Raising a lower bound a few operators at a time: 12 electrons in 8 orbitals of nitrosamine with its N2–O bond stretched to 1.90 Å, with one electron removed

Nitrosamine (H₂N₂O, SMILES NN=O, with its heavy atoms numbered from the left), with its N2–O bond stretched from 1.22 to 1.90 Å. It lies in the xy plane. Bond lengths in Å: N1–N2 1.31. We keep 12 electrons in 8 localized RHF/6-31G orbitals, and freeze the other 12. Filled in the mean field: 1 = s(O), 2 = sp(N2), 3 = πz(N1–N2), 4 = p(O), 5 = pz(O), 6 = σ(N2–O). Empty: 7 = σ*(N2–O), 8 = πz*(N1–N2).

Let a_p and b_p remove an up and a down electron from orbital p, and E_pq = a_p†a_q + b_p†b_q. Then H = Σ h_pq E_pq + ½ Σ (pq|rs) (E_pq E_rs − δ_qr E_ps) is defined by these rounded integrals, with h_pq = h_qp and (pq|rs) = (qp|rs) = (rs|pq). Any others are set to zero. That can drop small repulsion integrals, apart from their mean field, which we add to h. With that and the rounding, this H is only a model of the active space. Energies are in millihartree.
h11 = −6272, h22 = −4758, h33 = −3797, h44 = −5602, h55 = −5589, h66 = −5253, h77 = −5633, h88 = −4366, h12 = −14, h16 = −188, h17 = 254, h24 = 19, h26 = −329, h27 = −159, h35 = −72, h38 = 553, h46 = −6, h58 = −129, h67 = 290
(11|11) = 797, (11|22) = 244, (11|33) = 201, (11|44) = 759, (11|55) = 753, (11|66) = 377, (11|77) = 713, (11|88) = 253, (22|22) = 795, (22|33) = 378, (22|44) = 244, (22|55) = 247, (22|66) = 544, (22|77) = 328, (22|88) = 598, (33|33) = 558, (33|44) = 203, (33|55) = 204, (33|66) = 368, (33|77) = 244, (33|88) = 473, (44|44) = 781, (44|55) = 698, (44|66) = 369, (44|77) = 665, (44|88) = 252, (55|55) = 769, (55|66) = 371, (55|77) = 661, (55|88) = 257, (66|66) = 679, (66|77) = 465, (66|88) = 543, (77|77) = 717, (77|88) = 331, (88|88) = 623
(14|14) = 154, (15|15) = 153, (16|16) = 21, (17|17) = 135, (23|23) = 19, (26|26) = 46, (27|27) = 14, (28|28) = 83, (36|36) = 11, (38|38) = 129, (45|45) = 38, (47|47) = 35, (57|57) = 35, (58|58) = 11, (67|67) = 120, (68|68) = 39
(11|17) = 12, (11|26) = 23, (11|27) = 19, (11|38) = −32, (11|58) = 60, (11|67) = −156, (22|17) = −42, (22|26) = −16, (22|35) = 14, (22|38) = −138, (22|58) = −33, (22|67) = 135, (33|17) = −26, (33|38) = 82, (33|58) = −25, (33|67) = 68, (44|16) = 10, (44|26) = 22, (44|27) = 18, (44|38) = −31, (44|58) = 53, (44|67) = −140, (55|16) = 11, (55|26) = 23, (55|27) = 18, (55|38) = −33, (55|58) = 61, (55|67) = −137, (66|16) = 14, (66|17) = −65, (66|26) = 50, (66|27) = 24, (66|35) = 12, (66|38) = −112, (66|58) = −18, (66|67) = 114, (77|16) = 13, (77|17) = −24, (77|26) = 29, (77|27) = 22, (77|38) = −54, (77|58) = 41, (77|67) = −110, (88|17) = −41, (88|26) = 14, (88|35) = 10, (88|38) = −82, (88|58) = −34, (88|67) = 126
(15|18) = 19, (16|17) = −51, (17|38) = 10, (23|28) = −38, (23|68) = −13, (26|27) = 24, (26|38) = −12, (28|36) = −13, (28|68) = 29, (28|78) = 13, (35|38) = −11, (36|68) = −19, (38|67) = −36, (46|47) = −14, (56|57) = −14, (58|67) = −28, (68|78) = 18

Here we take one electron away, and keep the same orbitals and geometry.

E₀ is the lowest energy of this finite-basis H for 11 electrons with total spin 1/2. ⟨H⟩ is linear in the moments γ_pq = ⟨E_pq⟩ and Γ(pq|rs) = ⟨E_pq E_rs⟩ − δ_qr γ_ps, the spin-free one- and two-electron reduced density matrices (RDMs). As H is real, we can take the state to be real, with γ_pq = γ_qp and Γ(pq|rs) = Γ(rs|pq) = Γ(qp|sr). Minimizing ⟨H⟩ over all values of the moments that meet a chosen set of necessary conditions is a semidefinite program, and gives a lower bound (the variational 2-RDM method, or bootstrap).

Our operators are the excitations E_pq, the triplet excitations M_pq = √6 b_p†a_q, the singlet pairs S_pq = b_q a_p + b_p a_q, the triplet pairs T_pq = √6 a_q a_p, the hole pairs S† and T†, and c_p = √2 a_p and c†. The square roots only clear fractions. Averaging a state over all directions of its spin leaves γ and Γ unchanged, so we always do so, for trial states too. Then γ and Γ determine the averages of our operators' products. Normal ordering gives
⟨E_pq†E_rs⟩ = δ_pr γ_qs + Γ(qp|rs)
⟨M_pq†M_rs⟩ = 3δ_pr γ_qs − Γ(qp|rs) − 2Γ(qs|rp)
⟨S_pq†S_rs⟩ = Γ(pr|qs) + Γ(ps|qr)
⟨T_pq†T_rs⟩ = Γ(pr|qs) − Γ(ps|qr)
For holes, add 2δ_pq w_rs + 2δ_rs w_pq − δ_ps w_rq − δ_rq w_ps to each Γ(pq|rs), where w = δ − γ.

The N-representability conditions that we impose are:
- Sum rules, two for the number of electrons and one for the total spin: Σ γ_pp = 11, Σ_r Γ(pq|rr) = 10γ_pq and Σ Γ(pq|qp) = −40.
- Box bounds: 0 ≤ γ_pp ≤ 2, 0 ≤ Γ(pp|qq) ≤ 4, and any other γ is within ±1 and Γ within ±2.
- ⟨A†A⟩ ≥ 0 for each single operator A above.
- The square O†O has ⟨O†O⟩ ≥ 0 for every real combination O of the operators in a chosen basis, so that their moment matrix ⟨A†B⟩ is positive semidefinite. It has a block for each type of operator, and the constant 1 counts as type E. Complete blocks give the P (S, T), Q (S†, T†) and G (E, M) conditions.

This H is small enough to diagonalize, so we do that first. To make a trial state, we take the main kets of the exact lowest state, and optimize and round their amplitudes. This trial state, which we don't normalize, gives an upper bound. In its kets, pq creates the singlet pair a_p†b_q† + a_q†b_p†, pp creates a_p†b_p†, and a lone p creates a_p†.
ψ = 100|11 22 33 55 66 4⟩ − 61|11 22 33 55 67 4⟩ + 36|11 27 33 55 66 4⟩ − 23|11 22 33 55 77 4⟩ − 22|11 22 33 47 55 6⟩ − 22|11 22 38 55 66 4⟩ − 21|11 22 55 66 88 4⟩ + 19|11 22 38 55 67 4⟩ + 14|11 22 55 67 88 4⟩ + 12|11 33 47 55 66 2⟩ − 10|11 27 38 55 66 4⟩ − 8|11 27 55 66 88 4⟩ − 7|11 33 55 66 88 4⟩ − 6|11 26 33 55 77 4⟩ + 6|11 33 44 55 66 2⟩ − 5|11 22 33 44 55 6⟩ + 5|11 22 38 47 55 6⟩ + 5|11 22 47 55 88 6⟩ + 5|11 22 55 77 88 4⟩ + 4|11 22 33 55 66 7⟩ + 4|11 22 33 58 67 4⟩ − 4|11 22 33 58 77 4⟩ + 4|11 22 37 55 68 4⟩ − 4|16 22 33 55 77 4⟩ + 4|17 22 33 55 66 4⟩ − 4|22 33 55 66 77 4⟩ + 3|11 22 38 55 77 4⟩ − 3|11 33 55 66 77 4⟩ + 3|11 33 55 67 88 4⟩ − 3|11 38 47 55 66 2⟩ − 3|11 47 55 66 88 2⟩ − 2|11 26 33 58 77 4⟩ − 2|11 27 33 58 66 4⟩ − 2|11 28 37 55 66 4⟩ + 2|11 33 55 77 88 4⟩ − 2|11 38 44 55 66 2⟩ − 2|14 22 33 55 66 7⟩ − 2|17 22 38 55 66 4⟩ + |11 22 35 67 88 4⟩ − |11 22 35 77 88 4⟩ + |11 22 38 44 55 6⟩ + |11 26 55 77 88 4⟩ − |11 27 33 55 88 4⟩
Its energy is U ≈ −34995.523, and its correlation energy, counted from the determinant of its most occupied natural orbitals, is 156. The orbitals hold 1.99, 1.88, 1.82, 1.00, 1.99, 1.61, 0.51 and 0.20 electrons. By the gap we mean U minus the lower bound, and by a gain or loss a rise or fall of the lower bound. We also solve with complete blocks beforehand, and use that bound and E₀ to judge our progress and decide when to stop.

We start from 73 operators, and add 25 by a quick search that, after each solve, takes the candidate with the highest estimated gain per operator. That gives this basis:
Block E: 1, E16, E17, E22, E23, E26, E27, E28, E33, E35, E36, E37, E38, E44, E58, E63, E66, E67, E68, E73, E76, E77, E78, E83, E86, E87, E88
Block M: M11, M18, M33, M36, M37, M38, M51, M58, M61, M63, M66, M67, M68, M73, M76, M77, M78, M83, M86, M87, M88
Block S: S33, S36, S37, S38, S66, S67, S68, S77, S78, S88
Block S†: S11†, S17†, S22†, S33†, S36†, S37†, S38†, S44†, S55†, S56†, S57†, S58†, S66†, S67†, S68†, S77†, S78†, S88†
Block T: T36, T37, T38, T67, T68, T78
Block T†: T36†, T37†, T38†, T67†, T68†, T78†
Block c: c3, c6, c7, c8
Block c†: all but c4† and c5†
The bound is then −35269.0.

At each step we look for single operators or small groups that would rule out the current minimizer, and shortlist them, mainly by cheap estimates that use ψ. We try each candidate by solving again, and keep the one that raises the bound most per operator. Those that we show or work through are picked afterwards: the winner, and a sample that favours large gains and violations. Choices are made before rounding, and ties or very near ties are broken arbitrarily. Gains, losses and computed bounds follow from the rounded gaps, so a very small gain or loss shows as zero. Moments, matrix entries, weights and other diagnostics are each rounded from unrounded values, so they can disagree in the last digits, or show as zero when small. Numbers are computed in floating point unless they are called proved. Proved bounds are rounded outwards, and the windows between them come from the printed numbers, as do percentages. By the minimizer we mean the optimal moments, taken near their analytic centre if they aren't unique.

In tables, O combines the new operators, and perhaps some already in the basis, so that its square has a negative average at the minimizer.

Steps 1 to 7, showing only what we keep:
step | gap | add | O | ⟨O†O⟩ | in ψ | gain
1 | 273.5 | M44 | M67 + 0.9 M44 | −4.1 | 1.9 | 42.9
2 | 230.6 | c4† | c2† − 0.9 c4† | −1.1 | 0.86 | 27.3
3 | 203.3 | T28† | T28† + 0.7 T68† | −1.2 | 0.05 | 28.8
4 | 174.5 | T23† | T23† − 0.8 T36† | −1.0 | 0.01 | 17.4
5 | 157.1 | E11 | E38 + 0.6 E11 + 0.6 E83 | −2.0 | 0.74 | 17.3
6 | 139.8 | E85 | E67 − 0.5 E35 + 0.5 E66 − 0.5 E85 | −0.38 | 1.0 | 25.8
7 | 114.0 | T58† | T38† + 0.9 T58† | −1.6 | 0.01 | 7.2

The dual solution is a certificate: it writes ⟨H⟩ as the bound plus nonnegative terms, such as weighted squares. A term's slack is its value in ψ, so the slacks add up to the gap and show where the bound, or ψ, falls short. In a tight certificate, an operator's square can therefore have a large weight only if the operator nearly annihilates ψ. A certificate's split into squares isn't unique, so squares that we quote in different places can come from different splits. If a square averages to −v at the minimizer, forcing it up to zero should raise the bound by about kv²/2, where k is its stiffness. A new operator often gains more than that, since it allows other squares too. One extra solve gives the stiffness of every square: 1/k = gᵀ(∇²Φ)⁻¹g, where g is the gradient of that average with respect to the independent moments, and Φ = −μ Σ log det is the interior-point solver's barrier, summed over the blocks and scalar inequalities, at the central path's point with μ = gap/200.

Step 8. The gap is 106.8. We try 30 candidates, and show 13.
(a) The minimizer has Γ(35|53) = −1.11 (−1.81 in ψ; coefficient 0 in ⟨H⟩) and Γ(58|85) = 0.28 (−0.18 in ψ; coefficient 11 in ⟨H⟩, counting every term with this moment). For A = M33, B = M88 and C = M55,
⟨A†A⟩ = 3γ33 − 3Γ(33|33) = 0.30
⟨A†B⟩ = −Γ(33|88) − 2Γ(38|83) = −0.24, ⟨B†B⟩ = 3γ88 − 3Γ(88|88) = 0.54
⟨A†C⟩ = −Γ(33|55) − 2Γ(35|53) = −0.62, ⟨B†C⟩ = −Γ(55|88) − 2Γ(58|85) = −0.83, ⟨C†C⟩ = 3γ55 − 3Γ(55|55) = 1.35
So O = A + 0.9B + 0.8C has ⟨O†O⟩ = −1.0, against 0.02 in ψ.
Adding M55 would give the enlarged matrix the lowest eigenvalue −0.74, whose eigenvector's square has stiffness 8.4, which suggests a gain of 2.3. It gains 4.7.
(b) The minimizer has Γ(46|66) = 0.71 (0.04 in ψ; coefficient 0 in ⟨H⟩). For A = M66, B = M46 and C = M77,
⟨A†A⟩ = 3γ66 − 3Γ(66|66) = 1.13
⟨A†B⟩ = −3Γ(46|66) = −2.12, ⟨B†B⟩ = 3γ66 − 2Γ(44|66) − Γ(46|64) = 1.42
⟨A†C⟩ = −Γ(66|77) − 2Γ(67|76) = −0.80, ⟨B†C⟩ = −Γ(46|77) − 2Γ(47|76) = −0.71, ⟨C†C⟩ = 3γ77 − 3Γ(77|77) = 1.28
So O = A + 0.9B + 0.6C has ⟨O†O⟩ = −2.8, against 2.1 in ψ.
Adding M46 would give eigenvalue −1.7 and stiffness 0.063, so we expect 0.1. It gains 0.0. The new minimizer satisfies this square mainly by moving Γ(46|66) from 0.71 to 0.06.
Gains from other candidates: E32 → 4.1; E57 → 3.2; E82 → 3.7; M47 → 0.0; M48 → 0.0; M56 → 0.8; S44, S46 and S47 → 0.0; S47 → 0.0; S58 → 0.7; T34† → 0.0; T56† → 2.5.
We keep M55, which flips the spin in pz(O). The new certificate has M55 in the square of M33 + 0.54 M88 + 0.49 M55 + 0.38 M11 + …, with weight 7.8.

Step 9. The gap is 102.1. We try 29 candidates, and show 4.
Terms with most slack, taking at most one from each block: the square of c2† − 0.86 c4† − 0.49 c6† − 0.44 c1† + … with weight 21 has 21; the square of E88 + E22 + 0.86 E66 − 4.76 + … with weight 276 has 14; the square of S22† + 0.38 S88† + 0.35 S11† + 0.34 S33† + … with weight 51 has 10.
The off-diagonal moments that lower the minimizer's energy most, relative to ψ, are Γ(55|67) = −0.47 (−0.81 in ψ; coefficient −274 in ⟨H⟩), γ26 = 0.30 (0.21 in ψ; coefficient −658 in ⟨H⟩) and Γ(11|58) = −0.52 (−0.08 in ψ; coefficient 120 in ⟨H⟩).
Gains from some candidates: E32 → 3.9; M24 → 0.0; M46 → 0.0; S58 → 0.7.
A larger group can help where its members can't. So when progress is slow, we may also add many of a block's operators at once, and repeatedly drop those that the certificate needs least. Of the groups along the way that are small enough for one step (never over 14) and keep over 15% of the gain that the pruning starts with, we take the one that gains most per operator. Blocks that are hardly violated or lack fewer than four operators are left out. A dash means that the operators added gain too little to be worth pruning, or that pruning left no such group.
block | lowest eigenvalue if complete | missing operators | gain from all | group left by pruning | its gain | per operator
E | −2.2 | 36 | 33.6 | E24, E32, E42, E55, E62, E82 | 15.5 | 2.6
M | −4.3 | 41 | 36.2 | M16, M17, M22, M24, M28, M42, M62 | 15.4 | 2.2
S | −2.1 | 26 | 3.3 | – | – | –
S† | −0.66 | 18 | 20.5 | S46†, S47† | 8.1 | 4.1
T | −0.58 | 22 | 0.0 | – | – | –
T† | −1.6 | 19 | 9.8 | T16†, T17† | 4.2 | 2.1
We keep S46† and S47†.

Step 10. The gap is 94.0. We try 30 candidates, and show 9.
(a) The minimizer has Γ(46|77) = 0.61 (0.02 in ψ; coefficient 0 in ⟨H⟩) and Γ(47|77) = 0.49 (0.00 in ψ; coefficient 0 in ⟨H⟩). For A = M47, B = M67 and C = M77,
⟨A†A⟩ = 3γ77 − 2Γ(44|77) − Γ(47|74) = 0.99
⟨A†B⟩ = −2Γ(46|77) − Γ(47|76) = −1.12, ⟨B†B⟩ = 3γ77 − 2Γ(66|77) − Γ(67|76) = 0.28
⟨A†C⟩ = −3Γ(47|77) = −1.47, ⟨B†C⟩ = −3Γ(67|77) = −0.19, ⟨C†C⟩ = 3γ77 − 3Γ(77|77) = 1.61
So O = A + B + 0.6C has ⟨O†O⟩ = −2.4, against 1.2 in ψ.
Adding M47 would give eigenvalue −1.7 and stiffness 0.11, so we expect 0.2. It gains 0.0. The new minimizer satisfies this square mainly by moving Γ(46|77) from 0.61 to −0.36.
(b) The minimizer has γ88 = 0.34 (0.20 in ψ) and Γ(23|68) = 0.19 (0.00 in ψ; coefficient −26 in ⟨H⟩). For A = T26† and B = T38†,
⟨A†A⟩ = 6 − 3γ22 − 3γ66 + Γ(22|66) − Γ(26|62) = 0
⟨A†B⟩ = Γ(23|68) − Γ(28|63) = 0.22, ⟨B†B⟩ = 6 − 3γ33 − 3γ88 + Γ(33|88) − Γ(38|83) = 0.03
So O = A − 0.9B has ⟨O†O⟩ = −0.37, against 0.009 in ψ.
Adding T26† would give eigenvalue −0.22 and stiffness 5.5, so we expect 0.1. It gains 1.3.
Gains from other candidates: E32 → 3.8; E82 → 3.7; M48 → 0.0; M57 → 0.7; S47 → 0.4; T27† → 1.2; T56† → 1.6.
We keep E32, which moves an electron from sp(N2) to πz(N1–N2). The new certificate has E32 in the square of E28 − 0.63 E23 + 0.44 E32 − 0.29 E63 + …, with weight 48.

Step 11. The gap is 90.2. We try 30 candidates, and show 10.
Slack in each block or other part of the certificate, leaving out any that rounds to zero: single operators 3, E 40, M 5, S† 15, T† 3, c† 24.
(a) The minimizer has Γ(47|88) = 0.70 (0.00 in ψ; coefficient 0 in ⟨H⟩), Γ(44|88) = 0.72 (0.20 in ψ), γ88 = 0.38, Γ(48|84) = −0.38, Γ(48|87) = 0, Γ(77|88) = 0.40 and Γ(78|87) = −0.11. For O = M48 + 0.9 M78,
⟨O†O⟩ = [3γ88 − 2Γ(44|88) − Γ(48|84)] + 0.81[3γ88 − 2Γ(77|88) − Γ(78|87)] − 1.8[2Γ(47|88) + Γ(48|87)] = 0.08 + 0.36 − 2.52 = −2.08, against 0.61 in ψ.
Adding M48 would give eigenvalue −1.7 and stiffness 0.064, so we expect 0.1. It gains 0.0. The new minimizer satisfies this square mainly by moving Γ(47|88) from 0.70 to 0.19.
(b) The minimizer has Γ(16|66) = 0.14 (0.03 in ψ; coefficient 28 in ⟨H⟩) and γ66 = 1.55 (1.61 in ψ). For A = M16, B = M66 and C = M76,
⟨A†A⟩ = 3γ66 − 2Γ(11|66) − Γ(16|61) = 0.08
⟨A†B⟩ = −3Γ(16|66) = −0.41, ⟨B†B⟩ = 3γ66 − 3Γ(66|66) = 1.15
⟨A†C⟩ = −Γ(16|67) − 2Γ(17|66) = 0.06, ⟨B†C⟩ = −3Γ(66|67) = 1.56, ⟨C†C⟩ = 3γ66 − 2Γ(66|77) − Γ(67|76) = 2.82
So O = A + 0.7B − 0.4C has ⟨O†O⟩ = −0.40, against 0.18 in ψ.
Adding M16 would give eigenvalue −0.40 and stiffness 3.4, so we expect 0.3. It gains 3.8.
Gains from other candidates: E57 → 1.7; E82 → 3.0; M47 → 0.0; S47 → 0.8; S58 → 0.6; T26† → 2.4; T34† → 0.0; T56† → 1.6.
We keep M16, which moves an electron from σ(N2–O) to s(O) and flips its spin. Since M16 puts an electron into the nearly full s(O), it nearly annihilates ψ, and its square averages to only 0.014 there. The new certificate has M16 in the square of M16 − 0.49 M11 + 0.39 M66 − 0.15 M76 + …, with weight 25, and its cross terms with M16 supply −74 of the coefficient −376 of γ16 in ⟨H⟩.

Step 12. The gap is 86.4. We try 30 candidates, and show 6.
The minimizer has γ77 = 0.69 (0.51 in ψ) and γ26 = 0.28 (0.21 in ψ; coefficient −658 in ⟨H⟩). For A = T67† and B = T27†,
⟨A†A⟩ = 6 − 3γ66 − 3γ77 + Γ(66|77) − Γ(67|76) = 0.00
⟨A†B⟩ = −3γ26 + Γ(26|77) − Γ(27|76) = −0.17, ⟨B†B⟩ = 6 − 3γ22 − 3γ77 + Γ(22|77) − Γ(27|72) = 0.09
So O = A + 0.8B has ⟨O†O⟩ = −0.21, against 0.037 in ψ.
Adding T27† would give eigenvalue −0.18 and stiffness 18, so we expect 0.3. It gains 1.0.
Other candidates:
add | lowest eigenvector of the enlarged matrix | eigenvalue −v | eigenvector's square in ψ | k | kv²/2 | gain
E47 | 0.8 E47 − 0.3 E88 − 0.3 E44 + 0.2 E26 + … | −0.82 | 0.14 | 0.44 | 0.1 | 2.5
E82 | 0.6 E68 − 0.5 E32 + 0.4 E28 + 0.3 E82 + … | −0.11 | 0.076 | 300 | 1.8 | 3.1
M48 | 0.7 M48 + 0.5 M78 + 0.4 M68 + 0.08 M73 + … | −1.8 | 0.29 | 0.061 | 0.1 | 0.0
S47 | 0.7 S47 − 0.7 S77 − 0.2 S67 − 0.2 S66 + … | −1.0 | 0.10 | 3.5 | 1.8 | 0.6
T26† | 0.7 T26† − 0.5 T38† − 0.5 T67† − 0.06 T58† | −0.22 | 0.025 | 12 | 0.3 | 2.5
We keep E82, which moves an electron from sp(N2) to πz*(N1–N2). The new certificate has E82 in the square of E28 + 0.89 E68 − 0.33 E23 + 0.19 E82 + …, with weight 52, and its cross terms with E82 supply 20 of the coefficient 83 of Γ(28|28) in ⟨H⟩.

Step 13. The gap is 83.3. We try 29 candidates, and show 11.
(a) The minimizer has Γ(47|88) = 0.73 (0.00 in ψ; coefficient 0 in ⟨H⟩), Γ(44|88) = 0.75 (0.20 in ψ), γ88 = 0.38, Γ(48|84) = −0.38, Γ(48|87) = 0, Γ(77|88) = 0.35 and Γ(78|87) = −0.06. For O = M48 + 0.9 M78,
⟨O†O⟩ = [3γ88 − 2Γ(44|88) − Γ(48|84)] + 0.81[3γ88 − 2Γ(77|88) − Γ(78|87)] − 1.8[2Γ(47|88) + Γ(48|87)] = 0.02 + 0.41 − 2.63 = −2.20, against 0.61 in ψ.
Adding M48 would give eigenvalue −1.7 and stiffness 0.060, so we expect 0.1. It gains 0.0. The new minimizer satisfies this square mainly by moving Γ(47|88) from 0.73 to 0.20.
(b) The minimizer has γ77 = 0.69, Γ(47|74) = −0.69 and Γ(88|88) = 0.15. For O = E47 − 0.7 E88,
⟨O†O⟩ = [γ77 + Γ(47|74)] + 0.49[γ88 + Γ(88|88)] − 1.4Γ(47|88) = 0.00 + 0.26 − 1.02 = −0.76, against 0.21 in ψ.
Adding E47 would give eigenvalue −0.81 and stiffness 0.42, so we expect 0.1. It gains 2.6.
Gains from other candidates: E64 → 0.0; M24 → 0.0; M46, M47 and M64 → 5.8; M47 → 0.0; M57 → 0.9; M85 → 0.7; S47 → 0.7; T26† → 0.9; T56† → 1.8.
We keep E47, which moves an electron from σ*(N2–O) to p(O).

Step 14. The gap is 80.7. We try 30 candidates, and show 10.
(a) The minimizer has Γ(57|87) = 0.41 (0.00 in ψ; coefficient 0 in ⟨H⟩), γ77 = 0.69, γ88 = 0.38, Γ(55|77) = 0.96, Γ(57|75) = −0.69, Γ(77|88) = 0.35 and Γ(78|87) = −0.04. For O = M78 + 0.9 M57,
⟨O†O⟩ = [3γ88 − 2Γ(77|88) − Γ(78|87)] + 0.81[3γ77 − 2Γ(55|77) − Γ(57|75)] − 5.4Γ(57|87) = 0.48 + 0.68 − 2.21 = −1.05, against 0.41 in ψ.
Adding M57 would give eigenvalue −0.81 and stiffness 0.70, so we expect 0.2. It gains 0.9.
(b) The minimizer has γ46 = 0.46 (0.04 in ψ; coefficient −12 in ⟨H⟩) and γ77 = 0.69 (0.51 in ψ). For A = T67† and B = T47†,
⟨A†A⟩ = 6 − 3γ66 − 3γ77 + Γ(66|77) − Γ(67|76) = 0.01
⟨A†B⟩ = −3γ46 + Γ(46|77) − Γ(47|76) = −0.80, ⟨B†B⟩ = 6 − 3γ44 − 3γ77 + Γ(44|77) − Γ(47|74) = 1.32
So O = A + 0.5B has ⟨O†O⟩ = −0.46, against 0.60 in ψ.
Adding T47† would give eigenvalue −0.37 and stiffness 8.4, so we expect 0.6. It gains 2.5.
(c) The minimizer has Γ(46|66) = 0.51 (0.04 in ψ; coefficient 0 in ⟨H⟩) and Γ(44|66) = 2.09 (1.62 in ψ). For A = M66, B = M46 and C = M77,
⟨A†A⟩ = 3γ66 − 3Γ(66|66) = 1.10
⟨A†B⟩ = −3Γ(46|66) = −1.52, ⟨B†B⟩ = 3γ66 − 2Γ(44|66) − Γ(46|64) = 1.20
⟨A†C⟩ = −Γ(66|77) − 2Γ(67|76) = −1.01, ⟨B†C⟩ = −Γ(46|77) − 2Γ(47|76) = −0.49, ⟨C†C⟩ = 3γ77 − 3Γ(77|77) = 1.61
So O = A + 0.9B + 0.6C has ⟨O†O⟩ = −1.8, against 2.1 in ψ.
Adding M46 would give eigenvalue −1.4 and stiffness 0.11, so we expect 0.1. It gains 4.3.
Gains from other candidates: E57 → 1.7; M48 → 0.0; S28 → 0.7; S46 and S47 → 0.1; S58 → 0.5; T26† → 0.7; T46† → 0.0.
We keep M46, which moves an electron from σ(N2–O) to p(O) and flips its spin.

Step 15. The gap is 76.4. We try 29 candidates, and show 10.
Off the diagonal, the energy is lowered most by Γ(55|67) = −0.55 (−0.81 in ψ; coefficient −274 in ⟨H⟩), Γ(14|41) = −1.44 (−1.00 in ψ; coefficient 154 in ⟨H⟩), Γ(11|58) = −0.56 (−0.08 in ψ; coefficient 120 in ⟨H⟩) and γ26 = 0.27 (0.21 in ψ; coefficient −658 in ⟨H⟩).
add | eigenvector | −v | in ψ | k | kv²/2 | gain
E57 | 0.8 E57 − 0.4 E78 + 0.3 E37 − 0.3 E68 + … | −0.48 | 0.033 | 4.0 | 0.5 | 2.2
E71 | 0.7 E38 + 0.4 E17 + 0.3 E58 + 0.1 E71 + … | −0.027 | 0.049 | 79 | <0.1 | 2.8
M24 | 0.7 M24 − 0.4 M66 − 0.3 M44 − 0.3 M33 + … | −0.84 | 0.32 | 0.049 | <0.1 | 0.0
M57 | 0.7 M57 + 0.6 M78 + 0.2 M37 + 0.2 M68 + … | −1.0 | 0.16 | 0.66 | 0.3 | 1.2
M64 | 0.6 M16 + 0.6 M64 − 0.3 M38 − 0.3 M55 + … | −0.42 | 0.23 | 1.7 | 0.1 | 0.7
S22 | 0.8 S88 + 0.5 S38 + 0.3 S33 + 0.1 S22 + … | −0.028 | 0.036 | 340 | 0.1 | 0.4
S58 | 0.7 S77 − 0.7 S58 + 0.2 S67 + 0.1 S38 + … | −0.61 | 0.17 | 6.8 | 1.3 | 0.8
S26† | 0.6 S26† + 0.5 S66† + 0.4 S77† − 0.3 S67† + … | −0.30 | 0.070 | 1.3 | 0.1 | 2.3
T47† | 0.9 T67† + 0.3 T47† − 0.1 T58† + 0.03 T38† | −0.19 | 0.31 | 9.3 | 0.2 | 0.7
T56† | 0.7 T56† + 0.6 T36† − 0.3 T37† + 0.2 T78† + … | −0.54 | 0.11 | 3.2 | 0.5 | 1.7
We keep E71, which moves an electron from s(O) to σ*(N2–O).

Step 16. The gap is 73.6. We try 29 candidates, and show 6.
Terms with most slack: the square of E88 + E22 + 0.85 E66 − 5.07 + … with weight 280 has 13; the square of S22† + 0.89 S11† + 0.5 S55† + 0.5 S47† + … with weight 21 has 7; the square of c2† − 0.36 c4† + 0.32 c6† + 0.1 c7† + … with weight 52 has 7.
Gains from some candidates: E57 → 1.9; M57 → 0.9; M64 → 0.5; S58 → 0.7; S26† → 2.2; T27† → 0.8.
We again try pruning whole blocks.
block | lowest eigenvalue if complete | missing operators | gain from all | group left by pruning | its gain | per operator
E | −0.82 | 32 | 15.9 | E24, E42, E55, E57, E61, E62 | 7.0 | 1.2
M | −1.7 | 39 | 22.9 | M17, M22, M28, M62 | 5.8 | 1.5
S | −0.73 | 26 | 2.8 | – | – | –
S† | −0.59 | 16 | 11.5 | S16†, S26† | 5.0 | 2.5
T | −0.38 | 22 | 0.0 | – | – | –
T† | −0.76 | 19 | 9.2 | T16†, T17†, T56† | 4.4 | 1.5
We keep S16† and S26†.
Along the way we also measured S16† alone, which would have gained 2.7. That is more per operator than our choice, but we take only groups from pruning.

Step 17. The gap is 68.6. We try 29 candidates, and show 10.
(a) The minimizer has Γ(26|76) = −0.06 (0.07 in ψ; coefficient 0 in ⟨H⟩) and γ77 = 0.65 (0.51 in ψ). For A = S27†, B = S66† and C = S67†,
⟨A†A⟩ = 2 − γ22 − γ77 + Γ(22|77) + Γ(27|72) = 0.09
⟨A†B⟩ = 2Γ(26|76) = −0.11, ⟨B†B⟩ = 4 − 4γ66 + 2Γ(66|66) = 0.17
⟨A†C⟩ = −γ26 + Γ(26|77) + Γ(27|76) = −0.38, ⟨B†C⟩ = −2γ67 + 2Γ(66|67) = −0.20, ⟨C†C⟩ = 2 − γ66 − γ77 + Γ(66|77) + Γ(67|76) = 0.65
So O = A + 0.6B + 0.6C has ⟨O†O⟩ = −0.35, against 0.047 in ψ.
Adding S27† would give eigenvalue −0.36 and stiffness 0.39, so we expect less than 0.1. It gains 2.4.
(b) The minimizer has Γ(12|61) = 0 (−0.21 in ψ; coefficient 0 in ⟨H⟩), Γ(11|26) = 0.56 (0.41 in ψ; coefficient 46 in ⟨H⟩), γ11 = 1.98, γ66 = 1.56, Γ(11|11) = 1.97, Γ(22|66) = 2.77 and Γ(26|62) = −1.25. For O = M11 + 0.7 M26,
⟨O†O⟩ = [3γ11 − 3Γ(11|11)] + 0.49[3γ66 − 2Γ(22|66) − Γ(26|62)] − 1.4[Γ(11|26) + 2Γ(12|61)] = 0.03 + 0.19 − 0.78 = −0.56, against 0.19 in ψ.
Adding M26 would give eigenvalue −0.78 and stiffness 0.067, so we expect less than 0.1. It gains 1.2.
Gains from other candidates: E12 → 0.0; E57 → 2.3; M24, M26 and M64 → 1.8; M57 → 1.2; M85 → 0.7; S28 → 1.0; S58 → 0.7; T16† and T46† → 1.6.
We keep S27†, which puts a singlet pair into sp(N2) and σ*(N2–O). The operator S27† + 0.5 S67† puts an electron into the combination of orbitals φ2 + 0.5φ6 (where φ_p is orbital p), which already holds 1.99 electrons. So its square averages to only 0.011 in ψ, against 0.20 for S27† alone. The new certificate has S27† in the square of S66† + 0.9 S27† + 0.84 S67† + 0.56 S26† + …, with weight 6.1, and its cross terms with S27† supply 9.2 of the coefficient 58 of Γ(26|77) in ⟨H⟩.

Step 18. The gap is 66.2. We try 29 candidates, and show 11.
Slack by part: single operators 2, E 33, M 9, S† 13, T† 3, c† 6.
(a) The minimizer has Γ(57|87) = 0.47 (0.00 in ψ; coefficient 0 in ⟨H⟩), γ77 = 0.63, γ88 = 0.37, Γ(57|75) = −0.63 and Γ(78|87) = −0.05. For O = E57 − 0.7 E78,
⟨O†O⟩ = [γ77 + Γ(57|75)] + 0.49[γ88 + Γ(78|87)] − 1.4Γ(57|87) = 0.00 + 0.16 − 0.66 = −0.50, against 0.084 in ψ.
Adding E57 would give eigenvalue −0.52 and stiffness 2.4, so we expect 0.3. It gains 2.2.
(b) The minimizer has γ77 = 0.63 (0.51 in ψ) and γ26 = 0.27 (0.21 in ψ; coefficient −658 in ⟨H⟩). For A = T67† and B = T27†,
⟨A†A⟩ = 6 − 3γ66 − 3γ77 + Γ(66|77) − Γ(67|76) = 0.02
⟨A†B⟩ = −3γ26 + Γ(26|77) − Γ(27|76) = −0.12, ⟨B†B⟩ = 6 − 3γ22 − 3γ77 + Γ(22|77) − Γ(27|72) = 0.09
So O = A + 0.7B has ⟨O†O⟩ = −0.10, against 0.040 in ψ.
Adding T27† would give eigenvalue −0.095 and stiffness 32, so we expect 0.1. It gains 0.4.
(c) The minimizer has Γ(55|66) = 2.42 (3.22 in ψ) and Γ(56|65) = −0.99 (−1.61 in ψ; coefficient 0 in ⟨H⟩). For A = T56†, B = T36† and C = T37†,
⟨A†A⟩ = 6 − 3γ55 − 3γ66 + Γ(55|66) − Γ(56|65) = 0.25
⟨A†B⟩ = −3γ35 + Γ(35|66) − Γ(36|65) = −0.50, ⟨B†B⟩ = 6 − 3γ33 − 3γ66 + Γ(33|66) − Γ(36|63) = 0.18
⟨A†C⟩ = Γ(35|76) − Γ(36|75) = 0.52, ⟨B†C⟩ = −3γ67 + Γ(33|67) − Γ(36|73) = 0.10, ⟨C†C⟩ = 6 − 3γ33 − 3γ77 + Γ(33|77) − Γ(37|73) = 0.50
So O = A + 0.8B − 0.6C has ⟨O†O⟩ = −1.0, against 0.08 in ψ.
Adding T56† would give eigenvalue −0.57 and stiffness 3.1, so we expect 0.5. It gains 1.8.
Gains from other candidates: M24 → 0.0; M57 → 1.2; S58 → 0.8; S12† → 0.0; T56 and T57 → 0.0; T16†, T26† and T46† → 1.6; T16† and T46† → 1.4; T26† → 0.3.
We keep E57, which moves an electron from σ*(N2–O) to pz(O). Since E57 puts an electron into the nearly full pz(O), it nearly annihilates ψ, and its square averages to only 0.0042 there. The new certificate has E57 in the square of E57 + 0.23 E37 − 0.17 E78 + 0.13 E68 + …, with weight 17.

Step 19. The gap is 64.0. We try 30 candidates, and show 11.
(a) The minimizer has γ55 = 1.50 (1.99 in ψ) and γ58 = −0.25 (−0.04 in ψ; coefficient −258 in ⟨H⟩). For A = M35, B = M66, C = M38 and D = M77,
⟨A†A⟩ = 3γ55 − 2Γ(33|55) − Γ(35|53) = 0.36
⟨A†B⟩ = −Γ(35|66) − 2Γ(36|65) = −0.41, ⟨B†B⟩ = 3γ66 − 3Γ(66|66) = 0.99
⟨A†C⟩ = 3γ58 − 2Γ(33|58) − Γ(35|83) = −0.28, ⟨B†C⟩ = −2Γ(36|68) − Γ(38|66) = −0.12, ⟨C†C⟩ = 3γ88 − 2Γ(33|88) − Γ(38|83) = 0.36
⟨A†D⟩ = −Γ(35|77) − 2Γ(37|75) = −0.23, ⟨B†D⟩ = −Γ(66|77) − 2Γ(67|76) = −0.90, ⟨C†D⟩ = −2Γ(37|78) − Γ(38|77) = 0.09, ⟨D†D⟩ = 3γ77 − 3Γ(77|77) = 1.64
So O = A + 0.7B + 0.6C + 0.5D has ⟨O†O⟩ = −0.43, against 0.87 in ψ.
Adding M35 would give eigenvalue −0.45 and stiffness 0.51, so we expect 0.1. It gains 2.0.
(b) The minimizer has Γ(68|86) = −0.33 (−0.16 in ψ; coefficient 39 in ⟨H⟩) and Γ(26|88) = 0.17 (0.04 in ψ; coefficient 28 in ⟨H⟩). For A = S68, B = S28 and C = S78,
⟨A†A⟩ = Γ(66|88) + Γ(68|86) = 0.12
⟨A†B⟩ = Γ(26|88) + Γ(28|86) = 0.18, ⟨B†B⟩ = Γ(22|88) + Γ(28|82) = 0.25
⟨A†C⟩ = Γ(67|88) + Γ(68|87) = −0.17, ⟨B†C⟩ = Γ(27|88) + Γ(28|87) = 0.02, ⟨C†C⟩ = Γ(77|88) + Γ(78|87) = 0.26
So O = A − 0.6B + 0.5C has ⟨O†O⟩ = −0.12, against 0.11 in ψ.
Adding S28 would give eigenvalue −0.074 and stiffness 110, so we expect 0.3. It gains 0.4.
Gains from other candidates: E75 → 0.5; M24 → 0.0; M26 → 0.5; M57 → 1.3; S22 → 0.3; S26 → 0.0; S12† → 0.0; T16†, T26† and T46† → 1.4; T56† → 1.6.
We keep M35, which moves an electron from pz(O) to πz(N1–N2) and flips its spin. The new certificate has M35 in the square of M38 + 0.76 M66 + 0.73 M35 + 0.4 M33 + …, with weight 4.8, and its cross terms with M35 supply −14 of the coefficient −50 of Γ(33|58) in ⟨H⟩.

Step 20. The gap is 62.0. We try 46 candidates, and show 4.
Gains from some candidates: E62 → 1.6; M27 → 0.5; M28, M48 and M75 → 0.7; T47† → 0.9.
We again try pruning whole blocks.
block | lowest eigenvalue if complete | missing operators | gain from all | group left by pruning | its gain | per operator
E | −0.80 | 31 | 12.6 | E24, E42, E62 | 5.0 | 1.7
M | −1.6 | 38 | 15.8 | M22, M24, M26, M27, M42, M53, M62, M64 | 10.8 | 1.4
S | −0.67 | 26 | 2.1 | – | – | –
S† | −0.51 | 13 | 4.7 | S14†, S15†, S23†, S28† | 3.2 | 0.80
T | −0.31 | 22 | 0.0 | – | – | –
T† | −1.0 | 19 | 5.2 | T16†, T47†, T56† | 2.5 | 0.83
We keep E24, E42 and E62.

At step 13 we also tried adding many operators at once and pruning them, but got no better small group. With 24 operators added, the bound is −35052.5 and the gap is 57.0. We stop here to keep the program small.

To judge what completing one block would gain, we can add up kv²/2 over the negative eigenvectors that it would have at the last minimizer:
block | lowest eigenvalue | Σ kv²/2 | gain
E | −0.59 | 0.2 | 7.6
M | −1.4 | 0.1 | 15.2
S | −0.28 | <0.1 | 1.3
S† | −0.56 | 0.1 | 4.4
T | −0.42 | <0.1 | 0.0
T† | −1.1 | 0.1 | 7.5
Completing every block, which gives all of P, Q and G, would leave a gap of 29.89. Adding the T1 and T2 conditions as well, ⟨O†O + OO†⟩ ≥ 0 for every cubic O, would leave 11.60.

To see which of the first 18 choices still matter, we take each out of the final basis in turn:
operators | gain when added | loss if removed now
M44 | 42.9 | 1.3
c4† | 27.3 | 0.2
T28† | 28.8 | 13.1
T23† | 17.4 | 5.1
E11 | 17.3 | 7.3
E85 | 25.8 | 26.4
T58† | 7.2 | 3.3
M55 | 4.7 | 1.6
S46†, S47† | 8.1 | 10.8
E32 | 3.8 | 0.8
M16 | 3.8 | 3.7
E82 | 3.1 | 1.6
E47 | 2.6 | 1.7
M46 | 4.3 | 1.1
E71 | 2.8 | 3.0
S16†, S26† | 5.0 | 7.5
S27† | 2.4 | 3.4
E57 | 2.2 | 2.9

The sum-of-squares certificate for the conditions that we chose, rounded to rational numbers and verified in exact arithmetic, proves E₀ ≥ −35052.6. These are some of its main squares:
weight | operator | slack
357 | E22 + 0.97 E88 + 0.77 E66 − 4.71 + … | 10
111 | E38 + 0.63 E33 + 0.24 E83 − 0.91 + … | 3
72 | S33† + 0.59 S38† + 0.14 S88† + 0.13 S22† + … | 1
52 | T28† + 0.62 T68† − 0.39 T23† + 0.18 T36† + … | 1
33 | E66 + 0.62 E26 + 0.43 E77 − 2.49 + … | 1
10 | M66 − 0.47 M76 + 0.29 M35 − 0.26 M58 + … | 4
To see why S33† and S88† go together, note that S33†|11 22 55 66 88 4⟩ = S88†|11 22 33 55 66 4⟩. These kets have amplitudes −21 and 100 in ψ, so they cancel in S33† + 0.21 S88†. Its square averages to 0.0020 in ψ, against 0.16 for S33† alone.

With the trial state, we have proved −35052.6 ≤ E₀ ≤ −34995.5, a window of 57.1, or 37% of ψ's correlation energy. Our earlier diagonalization gave E₀ ≈ −34999.6, so the lower bound is off by 53.0 and the upper by 4.1.